The best order of 9 unequal ions in a linear harmonic trap

9 classical particles move on the x axis: 7 of kind A (charge q = 1, trap energy 0.5x²) and 2 of kind B (charge q = 2, trap energy 0.5x²). A pair at distance r adds qq′/r. Find the order in the ground state, and enclose its energy E₀.

Bounds, including the cost of other orders, are rounded outwards (lower ones down, upper ones up), and the closest rival's energy down and its slack up. Percentages come from the printed bounds.

Clusters first. Write each trap energy as kx²/2. The k total 9, so Lagrange's identity bounds the trap energy below by Σ_pairs kk′r²/18, and each pair can be minimized alone.
pair | number | energy | best r | minimum
AA | 21 | (1/18)r² + 1/r | 2.08 | 0.7211
AB | 14 | (1/18)r² + 2/r | 2.621 | 1.1447
BB | 1 | (1/18)r² + 4/r | 3.302 | 1.8171
So E₀ ≥ 32.98. The sum of a triple's three such pair energies has the minimum (certified as below) AAA 2.414 (×35), AAB 3.263 (×42), BAB 4.327 (×7). Each pair lies in 7 triples, and dividing the total by 7 gives E₀ ≥ 35.97. The 126 clusters of 4, divided by 21, give 38.17. The 126 clusters of 5, divided by 35, give 39.92.

In a fixed order each pair energy is convex in x′ − x, so it lies above its tangent at trial positions, a constant force qq′/r². The particles then decouple. With G the net force on one from the others, minimizing kx²/2 − Gx gives E ≥ E_trial − Σ (kx − G)²/(2k) for that whole order. Take BAAAAAAAB at −3.1, −1.9, −1.2, −0.6, 0, 0.6, 1.2, 1.9, 3.1. For each later particle, a row gives the distance, the pair energy and the force on that particle.
B₁ | 1.2, 1.6667, 1.389 | 1.9, 1.0526, 0.554 | 2.5, 0.8, 0.32 | 3.1, 0.6452, 0.208 | 3.7, 0.5405, 0.146 | 4.3, 0.4651, 0.108 | 5, 0.4, 0.08 | 6.2, 0.6452, 0.104
A₂ | 0.7, 1.4286, 2.041 | 1.3, 0.7692, 0.592 | 1.9, 0.5263, 0.277 | 2.5, 0.4, 0.16 | 3.1, 0.3226, 0.104 | 3.8, 0.2632, 0.069 | 5, 0.4, 0.08
A₃ | 0.6, 1.6667, 2.778 | 1.2, 0.8333, 0.694 | 1.8, 0.5556, 0.309 | 2.4, 0.4167, 0.174 | 3.1, 0.3226, 0.104 | 4.3, 0.4651, 0.108
A₄ | 0.6, 1.6667, 2.778 | 1.2, 0.8333, 0.694 | 1.8, 0.5556, 0.309 | 2.5, 0.4, 0.16 | 3.7, 0.5405, 0.146
A₅ | 0.6, 1.6667, 2.778 | 1.2, 0.8333, 0.694 | 1.9, 0.5263, 0.277 | 3.1, 0.6452, 0.208
A₆ | 0.6, 1.6667, 2.778 | 1.3, 0.7692, 0.592 | 2.5, 0.8, 0.32
A₇ | 0.7, 1.4286, 2.041 | 1.9, 1.0526, 0.554
A₈ | 1.2, 1.6667, 1.389
particle | G | kx | slack
B₁ | −2.909 | −3.1 | 0.018
A₂ | −1.934 | −1.9 | 0.00058
A₃ | −1.572 | −1.2 | 0.069
A₄ | −0.397 | −0.6 | 0.021
A₅ | 0 | 0 | 0
A₆ | 0.397 | 0.6 | 0.021
A₇ | 1.572 | 1.2 | 0.069
A₈ | 1.934 | 1.9 | 0.00058
B₉ | 2.909 | 3.1 | 0.018
The rows' pair energies sum to 6.2153 + 4.1099 + 4.26 + 3.9961 + 3.6715 + 3.2359 + 2.4812 + 1.6667, and the trap adds 15.0200. The minimum for BAAAAAAAB is therefore in [44.43, 44.66].

trial for BAAAAAAAB | lower | upper | gap/E₀
equal spacing 0.8 from −3.2, matched to the equilibrium | 31 | 47 | 36%
equilibrium rounded to 0.1 | 44.43 | 44.66 | 0.52%
equilibrium rounded to 0.01 | 44.6372 | 44.6418 | 0.010%
equilibrium rounded to 0.001 | 44.641438 | 44.641465 | 6.0×10⁻⁵%
Measured from the final upper bound, the cluster bounds leave 26%, 19%, 14% and 11%.

The closest rival, ABAAAAAAB, taken at −3, −2.1, −1.2, −0.6, 0, 0.6, 1.2, 1.9, 3.1, has the unbalanced forces −0.292, 0.027, −0.189, 0.353, 0.08, −0.157, 0.4, 0.051, −0.173, so it can't go below its energy less its slack, 46.125 − 0.235 = 45.89. Certifying all 20 orders (up to reflection) at their equilibria, in interval arithmetic, took 0.03 s. The table has the lowest 14 and the highest two.
rank | order | spacings | E, at least
1 | BAAAAAAAB | 1.16, 0.69, 0.62, 0.60, 0.60, 0.62, 0.69, 1.16 | 44.641462
2 | ABAAAAAAB | 0.94, 0.91, 0.63, 0.60, 0.60, 0.62, 0.68, 1.16 | 46.10
3 | AAAAAAABB | 0.78, 0.66, 0.61, 0.59, 0.60, 0.63, 0.92, 1.34 | 46.32
4 | AABAAAAAB | 0.77, 0.82, 0.82, 0.60, 0.60, 0.62, 0.68, 1.15 | 46.95
5 | AAAAAABAB | 0.78, 0.66, 0.61, 0.59, 0.60, 0.82, 0.85, 1.15 | 47.09
6 | AAABAAAAB | 0.77, 0.66, 0.78, 0.78, 0.60, 0.62, 0.68, 1.15 | 47.43
7 | AAAAABAAB | 0.78, 0.66, 0.61, 0.60, 0.78, 0.79, 0.68, 1.15 | 47.50
8 | ABAAAAABA | 0.94, 0.91, 0.63, 0.60, 0.60, 0.63, 0.91, 0.94 | 47.57
9 | AAAABAAAB | 0.78, 0.66, 0.61, 0.76, 0.77, 0.62, 0.68, 1.15 | 47.61
10 | AABAAAABA | 0.77, 0.82, 0.82, 0.60, 0.60, 0.63, 0.91, 0.93 | 48.44
11 | AAAAAABBA | 0.78, 0.66, 0.61, 0.59, 0.60, 0.82, 1.10, 0.92 | 48.68
12 | AAABAAABA | 0.77, 0.66, 0.77, 0.78, 0.60, 0.62, 0.91, 0.93 | 48.93
13 | AAAAABABA | 0.78, 0.66, 0.61, 0.60, 0.77, 0.80, 0.91, 0.92 | 49.04
14 | AAAABAABA | 0.77, 0.66, 0.61, 0.76, 0.77, 0.63, 0.91, 0.93 | 49.12
19 | AAABABAAA | 0.77, 0.65, 0.77, 0.79, 0.79, 0.77, 0.65, 0.77 | 50.36
20 | AAAABBAAA | 0.77, 0.65, 0.61, 0.76, 0.97, 0.77, 0.65, 0.76 | 50.62
The first equilibrium's energy is at most 44.641463. So 44.641462 ≤ E₀ ≤ 44.641463, and the ground state is BAAAAAAAB. Any inequivalent order costs at least 1.4 more, about 3.1% of E₀.